Two qubits, and two modes with anisotropic and transverse coupling

With Pauli matrices X, Y, Z and untruncated oscillators a and b, in units of a's quantum,
H = Z₁ + Z₂ + a†a + b†b + [(0.3X₁ + 0.15iY₁ + 0.15X₂ + 0.075iY₂)a† + h.c.] + 0.5X₁(b + b†).
Bound the ground energy E from below, by sums of squares and by constraints on the ground state's moments.

Bounds are rounded outwards (lower ones down, upper ones up). Gaps and percentages come from the printed numbers, unless stated otherwise.

H is real and commutes with Z₁Z₂(−1)^(a†a + b†b). A Ritz state with up to 8 quanta gives E ≤ −2.17453719, which is S ≈ 0.175 below the uncoupled level at −2.000. Dropping the squares A†A with A = 0.3X₁ + 0.15iY₁ + 0.15X₂ + 0.075iY₂ + a and A†A with A = 0.5X₁ + b leaves −0.390625 + 1.09Z₁ + 1.0225Z₂ − 0.09X₁X₂ − 0.0225Y₁Y₂, so E ≥ −2.5043, a gap of 1.9 S.

Any other squares A†A may be dropped too, if what remains acts on the qubits alone. Letting A combine a, a†, b, b† and qubit operators of the same symmetry gives −2.1868, closing 96% of that gap. Further terms in A, the best pair first, with the runners-up in brackets:
Z₁b and Z₁b†: −2.1777, 99% closed (in their place, the pair with Z₁Z₂b would reach about −2.1788 and that with Z₁a −2.1797).
Z₁a and Z₁a†: −2.17524, 99.8% closed (in their place, the pair with Z₁Z₂a would reach about −2.17536 and that with X₁X₂a −2.17548).

Pruned and rounded, such a certificate is H = R + Σ Qᵢⱼvᵢ†vⱼ, with Q positive semidefinite and given by its lower triangle:
v = (X₁, iY₁, X₂, iY₂, a, a†, b, Z₁b, Z₁b†),
Q = [0.496; −0.5, 0.57; 0, 0.005, 0.507; 0.007, 0, −0.5, 0.5; 0.161, 0.005, 0.075, −0.002, 0.945; 0.139, −0.145, 0.075, −0.077, 0, 0.055; 0, 0, 0, 0, 0, 0, 0.001; −0.153, 0.343, −0.001, 0.003, 0.049, −0.023, 0, 0.942; −0.153, 0.157, 0.001, 0.003, 0.023, −0.049, 0, 0, 0.057].
Expanding reproduces H's terms with oscillators, for example:
X₁a: 0.161 + 0.139 = 0.3
iY₁a: −0.005 − 0.145 = −0.15
X₂a: 0.075 + 0.075 = 0.15
iY₂a: 0.002 − 0.077 = −0.075
X₁b: 0.343 + 0.157 = 0.5
a†a: 0.945 + 0.055 = 1
b†b: 0.001 + 0.942 + 0.057 = 1
iY₁b: 0.153 − 0.153 = 0
Z₁X₂b: −0.001 + 0.001 = 0
iZ₁Y₂b: −0.003 + 0.003 = 0
What remains is R = −2.185, so E ≥ −2.185. This short version closes 97% of the first gap.

Allowing every A that is linear in the oscillators is the same as minimizing ⟨H⟩ over moments of degree 2 with all ⟨A†A⟩ ≥ 0, and gives −2.17481. An eigenstate also has ⟨[H, O]⟩ = 0, which that optimum violates. Of the most violated cases, these four gain most, with shares from unrounded bounds:
[H, X₂b] = −0.5X₁X₂ − X₂b + 2iY₂b − 0.15(Z₂ab − Z₂a†b) has the mean −0.0055. Imposed alone, it closes 4.0% of what is left.
[H, Z₁X₂b] = −0.5iY₁X₂ − Z₁X₂b + 2iZ₁Y₂b + 0.3(X₁X₂ab − X₁X₂a†b) − 0.6i(Y₁X₂ab + Y₁X₂a†b) − 0.15(Z₁Z₂ab − Z₁Z₂a†b) − i(Y₁X₂b² + Y₁X₂b†b) has the mean −0.0060. Imposed alone, it closes 3.8% of what is left.
[H, iY₂b] = −0.5iX₁Y₂ + 2X₂b − iY₂b − 0.3(Z₂ab + Z₂a†b) has the mean 0.0060. Imposed alone, it closes 3.6% of what is left.
[H, iZ₁Y₂b] = 0.5Y₁Y₂ + 2Z₁X₂b − iZ₁Y₂b + 0.3i(X₁Y₂ab − X₁Y₂a†b) + 0.6(Y₁Y₂ab + Y₁Y₂a†b) − 0.3(Z₁Z₂ab + Z₁Z₂a†b) + Y₁Y₂b² + Y₁Y₂b†b has the mean 0.0055. Imposed alone, it closes 2.2% of what is left.
A ground state has ⟨O†[H, O]⟩ ≥ 0 as well, since O cannot lower its energy. The cases that limit the fourth moments are
O = a²: ⟨0.6X₁a†²a + 0.3iY₁a†²a + 0.3X₂a†²a + 0.15iY₂a†²a + 2a†²a²⟩ ≤ 0.
O = ab: ⟨0.5X₁a†b†a + 0.3X₁a†b†b + 0.15iY₁a†b†b + 0.15X₂a†b†b + 0.075iY₂a†b†b + 2a†b†ab⟩ ≤ 0.
O = b²: ⟨X₁b†²b + 2b†²b²⟩ ≤ 0.

In the table O runs over the products whose commutator fits the degree, and ⟨Oᵢ†[H, Oⱼ]⟩ is a positive matrix.
constraints | moments | lower bound | gap/S | time
degree 2: squares | 65 | −2.17481 | 0.0016 | 20 ms
and [H, O] | 65 | −2.17466 | 7.0e-4 | 20 ms
and O†[H, O] | 65 | −2.17466 | 7.0e-4 | 50 ms
degree 4: squares alone | 291 | −2.17481 | 0.0016 | 0.2 s
and O†[H, O] for O = a², ab, b² | 291 | −2.1745386 | 8.1e-6 | 0.2 s
and [H, O] | 291 | −2.17453786 | 3.8e-6 | 0.2 s
and O†[H, O] | 291 | −2.17453730* | 6.3e-7 | 0.6 s
*Proved, but the solver was too inaccurate to tell whether these constraints give more.
Squares of degree 4 alone gain nothing, as their quartic terms cannot cancel. The solver's residuals are bounded with the ground state's ‖aᵏψ‖ ≤ 0.675ᵏ and ‖bᵏψ‖ ≤ 0.5ᵏ, which follow from taking those powers for O. Maximizing ⟨H⟩ under the last row's constraints gives E ≤ −2.1745370 with no trial state.

With ⟨H⟩ held below the Ritz bound, the sixth row encloses these moments of the equal mixture of ground states:
moment | first row's optimum (uncertified) | proved
⟨Z₁⟩ | −0.896 | [−0.8962, −0.8961]
⟨Z₂⟩ | −0.988 | [−0.9877, −0.9876]
⟨X₁a⟩ | −0.162 | [−0.1622, −0.1621]
⟨iY₁a⟩ | 0.133 | [0.1328, 0.1329]
⟨X₂a⟩ | −0.082 | [−0.0829, −0.0828]
⟨iY₂a⟩ | 0.075 | [0.0752, 0.0753]
⟨X₁b⟩ | −0.193 | [−0.1915, −0.1914]
⟨a²⟩ | 0.036 | [0.0355, 0.0356]
⟨a†a⟩ | 0.033 | [0.0329, 0.0330]